Four strictly correlated electrons in a dome-shaped cloud

In continuous three-dimensional space, four electrons have a density ρ ∝ √(1 − r²/4) for r < 2. Pairs at distance d repel with w = 1/d. V is the least mean repulsion of any plan, a joint distribution of the 4 positions with density ρ.

Bounds on V are rounded outwards (lower ones down, upper ones up), and percentages come from the printed numbers. Each ⟨1/r⟩_k is rounded up.

A simple plan puts electron k in the k-th concentric shell of unit charge, in a random direction. By Newton's theorem it sees the inner ones as central charges, so V ≤ Σ(k − 1)⟨1/r⟩_k ≤ 1·0.797 + 2·0.649 + 3·0.553 ≤ 3.76.

Upper bounds. The mean number N(r) within r is 1, 2, … at r = 1.09, 1.41, 1.68. Cut ρ into 1600 thin shells of equal weight, deal them into 400 equally likely configurations, optimize each one's angles and rotate it at random. Placing electrons at N(r) = t, 1 + t, 2 + t, … for 0 < t < 1 gives V ≤ 2.752100, the zigzag t, 2 − t, 2 + t, 4 − t gives 2.731798, and annealing the deal gives 2.727364 (2 s).

Lower bounds. Suppose w ≥ g = u(r) + u(r′) + Σ_{l≤L} K_l(r, r′) P_l(cos θ) at all radii and mutual angles θ, where each kernel K_l is positive semidefinite. Summed over all pairs and self-pairs, its term is a sum of squared multipole moments, which average at least those of ρ (zero for l > 0). So V ≥ 3∫ρu + ½∬ρρK₀ − ½Σ∫ρK_l(r, r). A semidefinite program finds g in 16 radial splines, and interval arithmetic checks it everywhere, lowering it slightly where needed. Gaps to the best plan are relative to its repulsion:
L | unknowns | V ≥ | gap | time | g at r = r′ = 1.4
0 | 136 | 2.271153 | 17% | 5 s | 0.357
1 | 272 | 2.727092 | 0.010% | 6 s | 0.493 + 0.166 cos θ
2 | 408 | 2.727123 | 0.0088% | 7 s | 0.493 + 0.166 cos θ
3 | 544 | no gain | 0.0088% | 8 s | 0.493 + 0.167 cos θ
Terms of g under 0.0005 in size are left out.

So 2.727123 ≤ V ≤ 2.727364. What follows is uncertified.

The bound's derivative approximates the Kantorovich potential v = δV/δρ; a trap −v would balance the repulsion. The last three columns are averages over the best plan, for an electron at r and for the count within r:
r | N(r) | ρ | v − v(1.9) | r² × outward force | distance to nearest neighbour | count's variance
0.62 | 0.20 | 0.19 | 0.669 | 0.19 | 1.9 | 0.16
0.91 | 0.60 | 0.18 | 0.515 | 0.46 | 1.9 | 0.24
1.1 | 1.02 | 0.17 | 0.408 | 0.68 | 1.9 | 0.06
1.2 | 1.30 | 0.16 | 0.352 | 0.80 | 1.9 | 0.25
1.4 | 1.95 | 0.14 | 0.244 | 1.04 | 1.9 | 0.93
1.5 | 2.32 | 0.13 | 0.191 | 1.16 | 1.9 | 0.85
1.6 | 2.70 | 0.12 | 0.141 | 1.27 | 1.9 | 0.74
1.7 | 3.09 | 0.11 | 0.0922 | 1.38 | 1.9 | 0.61
1.8 | 3.47 | 0.088 | 0.0456 | 1.48 | 2.1 | 0.39
1.9 | 3.80 | 0.063 | 0 | 1.58 | 2.3 | 0.16

How closely the rounded series for g follow w at r = r′ = 1.4:
θ | w | L = 1 | L = 2
15° | 2.736 | 0.653 | 0.653
30° | 1.380 | 0.637 | 0.637
45° | 0.933 | 0.610 | 0.610
60° | 0.714 | 0.576 | 0.576
75° | 0.587 | 0.536 | 0.536
90° | 0.505 | 0.493 | 0.493
105° | 0.450 | 0.450 | 0.450
120° | 0.412 | 0.410 | 0.410
150° | 0.370 | 0.349 | 0.349
180° | 0.357 | 0.327 | 0.327

Each program's dual is a relaxed pair distribution. In any plan 4 + 2⟨Σ_{i<j} P_l(cos θ)⟩ is a mean square, but these distributions need to keep it nonnegative only for l ≤ L:
l | L = 1 | L = 2 | plan
1 | 0.03 | 0.03 | 0.03
2 | 0.04 | 0.04 | 0.03
3 | 9 | 9 | 9
4 | 4 | 4 | 4
5 | 0.2 | 0.2 | 0.2
6 | 6 | 6 | 6

Some of the plan's configurations, as radii and angles from the outermost, with their repulsion before rounding:
1.7 at 0°, 1.7 at 111°, 1.7 at 111°, 0.50 at 107°: repulsion 2.64
1.6 at 0°, 1.6 at 109°, 1.5 at 109°, 0.72 at 109°: repulsion 2.73
1.8 at 0°, 1.4 at 108°, 1.3 at 107°, 0.86 at 105°: repulsion 2.75
1.9 at 0°, 1.3 at 106°, 1.2 at 106°, 0.96 at 103°: repulsion 2.76
1.9 at 0°, 1.4 at 108°, 1.1 at 105°, 1.1 at 105°: repulsion 2.76